A particle in a polyiamond of 38 triangles

·· ·· ·· ▲A ▼B ·· ·· ▲C ·· ··
·· ▼D ▲E ▼F ▲G ▼H ▲I ▼J ▲K ▼L
·· ▲M ▼N ▲O ▼P ▲Q ▼R ▲S ▼T ··
▲U ▼V ▲W ▼X ▲Y ▼Z ▲a ▼b ▲c ··
·· ▲d ▼e ▲f ▼g ·· ·· ·· ·· ··
·· ▼h ▲i ▼j ▲k ▼l ·· ·· ·· ··

These equilateral triangles of side 1 are joined along their common edges. Bound the lowest eigenvalue λ₁ of the continuum −∇² with hard walls. Then enclose the next levels.

Bounds are rounded outwards (lower ones down, upper ones up), and the tabulated levels μ are rounded down. Gaps and ratios come from the printed bounds.

The area is 19√3/2, so Faber–Krahn gives λ₁ ≥ 1.104. Along the three lattice directions, chord lengths ℓ are at most (6, 5, 4) in Y and Z; (5, 5, 4) in G, W and X; (6, 4, 4) in Q. Each chord costs at least π²/ℓ², |∇ψ|² is 2/3 of the three squared derivatives' sum, and no triangle, listed or not, has a smaller Σ1/ℓ² than the first, so λ₁ ≥ (2π²/3)(1/36 + 1/25 + 1/16) ≥ 0.8571.

Crouzeix–Raviart functions are linear on each triangle and match only at edge midpoints. Their lowest level μ obeys μu = 16u − 4s, where s sums u over the other edges of an edge's two triangles. By Collatz–Wielandt, the largest s/u for any positive u on the 45 inner edges bounds μ from below:

edge | u | s | s/u ≤
AB | 8 | 29 | 3.625
AF | 29 | 8 + 44 + 53 = 105 | 3.621
CJ | 17 | 38 + 24 = 62 | 3.648
DE | 27 | 44 + 51 = 95 | 3.519
EF | 44 | 29 + 27 + 51 + 53 = 160 | 3.637
EN | 51 | 27 + 44 + 42 + 72 = 185 | 3.628
FG | 53 | 29 + 44 + 46 + 74 = 193 | 3.642
GH | 46 | 53 + 74 + 39 = 166 | 3.609
GP | 74 | 53 + 46 + 86 + 85 = 270 | 3.649
HI | 39 | 46 + 38 + 57 = 141 | 3.616
IJ | 38 | 17 + 39 + 57 + 24 = 137 | 3.606
IR | 57 | 39 + 38 + 75 + 55 = 207 | 3.632
JK | 24 | 17 + 38 + 12 + 19 = 86 | 3.584
KL | 12 | 24 + 19 = 43 | 3.584
KT | 19 | 24 + 12 + 31 = 67 | 3.527
MN | 42 | 51 + 30 + 72 = 153 | 3.643
MV | 30 | 42 + 21 + 46 = 109 | 3.634
NO | 72 | 51 + 42 + 86 + 82 = 261 | 3.625
OP | 86 | 74 + 72 + 82 + 85 = 313 | 3.640
OX | 82 | 72 + 86 + 68 + 72 = 298 | 3.635
PQ | 85 | 74 + 86 + 75 + 75 = 310 | 3.648
QR | 75 | 57 + 85 + 75 + 55 = 272 | 3.627
QZ | 75 | 85 + 75 + 66 + 47 = 273 | 3.640
RS | 55 | 57 + 75 + 31 + 37 = 200 | 3.637
ST | 31 | 19 + 55 + 37 = 111 | 3.581
Sb | 37 | 55 + 31 + 28 + 18 = 132 | 3.568
UV | 21 | 30 + 46 = 76 | 3.620
VW | 46 | 30 + 21 + 68 + 48 = 167 | 3.631
WX | 68 | 82 + 46 + 48 + 72 = 248 | 3.648
We | 48 | 46 + 68 + 26 + 35 = 175 | 3.646
XY | 72 | 82 + 68 + 66 + 46 = 262 | 3.639
YZ | 66 | 75 + 72 + 46 + 47 = 240 | 3.637
Yg | 46 | 72 + 66 + 29 = 167 | 3.631
Za | 47 | 75 + 66 + 28 = 169 | 3.596
ab | 28 | 37 + 47 + 18 = 102 | 3.643
bc | 18 | 37 + 28 = 65 | 3.612
de | 26 | 48 + 9 + 35 = 92 | 3.539
dh | 9 | 26 + 6 = 32 | 3.556
ef | 35 | 48 + 26 + 29 + 24 = 127 | 3.629
fg | 29 | 46 + 35 + 24 = 105 | 3.621
fj | 24 | 35 + 29 + 12 + 11 = 87 | 3.625
hi | 6 | 9 + 12 = 21 | 3.500
ij | 12 | 24 + 6 + 11 = 41 | 3.417
jk | 11 | 24 + 12 + 4 = 40 | 3.637
kl | 4 | 11 | 2.750

So μ ≥ 16 − 4×135/37 = 52/37, from GP. Liu's bound 1/λ₁ ≤ 1/μ + (0.1893h)² allows for what such functions miss on triangles of side h. With h = 1 it gives λ₁ ≥ 1.338. From above, take a continuous piecewise linear ψ with these values on the lattice with h = 1/2, where dots lie on the wall:

                 ·   ·   ·       ·
               ·   1   ·       ·   ·
     ·   ·   ·   3   ·   ·   ·   2   ·   ·   ·
       ·   3   8  10  10   9   7   4   2   ·
         ·   9  15  17  16  13   9   4   ·
       ·   8  16  20  20  17  12   6   ·
     ·   6  13  18  20  17  13   7   ·
   ·   3   8  14  16  13   9   6   3   ·
 ·   ·   ·   8  11   9   ·   ·   ·   ·   ·
       ·   4   7   6   ·
     ·   2   3   3   ·   ·   ·
       ·   1   2   1   0   ·
         ·   ·   ·   ·   ·

With Σψ² = 5794 and Σψψ′ = 15447 over neighbouring pairs, λ₁ ≤ 32(17382 − 15447)/(17382 + 15447) ≤ 1.887. On finer meshes, the same two methods give:

h | edges | μ | lower | upper | gap/upper | time
1/2 | 204 | 1.640 | 1.616 | 1.873 | 14% | 20 ms
1/4 | 864 | 1.701 | 1.694 | 1.783 | 5.0% | 30 ms
1/8 | 3552 | 1.7237 | 1.722 | 1.754 | 1.8% | 60 ms
1/16 | 14400 | 1.732 | 1.731 | 1.744 | 0.75% | 1.3 s (also bounding λ₂ to λ₉)

The finest mesh also proves λ₂ ≥ ρ = 3.27. For a normalized trial state u of energy Λ < ρ and a field σ with div σ = −Λu, let η² = ∫|σ − ∇u|². Lehmann–Goerisch gives 1/λ₁ ≤ 1/Λ + ρη²/(Λ²(ρ − Λ)).

degree | triangles | η² | lower | upper Λ | gap/upper | time
2 | 152 | 0.021 | 1.708 | 1.753 | 2.6% | 10 ms
4 | 152 | 0.0049 | 1.730 | 1.741 | 0.63% | 30 ms
2 | 324, graded | 0.00301 | 1.7340 | 1.7405 | 0.37% | 20 ms
4 | 496, graded | 2.4×10⁻⁵ | 1.737711 | 1.737763 | 0.0030% | 80 ms

With λ₆ ≥ 7.79 and five trial states of degree 4, the matrix form of the same bound gives:

level | Liu, h = 1/16 | lower | upper | upper over λ₁'s
2 | 3.276 | 3.28834 | 3.28851 | 1.89
3 | 4.334 | 4.35298 | 4.35330 | 2.51
4 | 5.773 | 5.79576 | 5.79632 | 3.34
5 | 6.322 | 6.34364 | 6.34433 | 3.65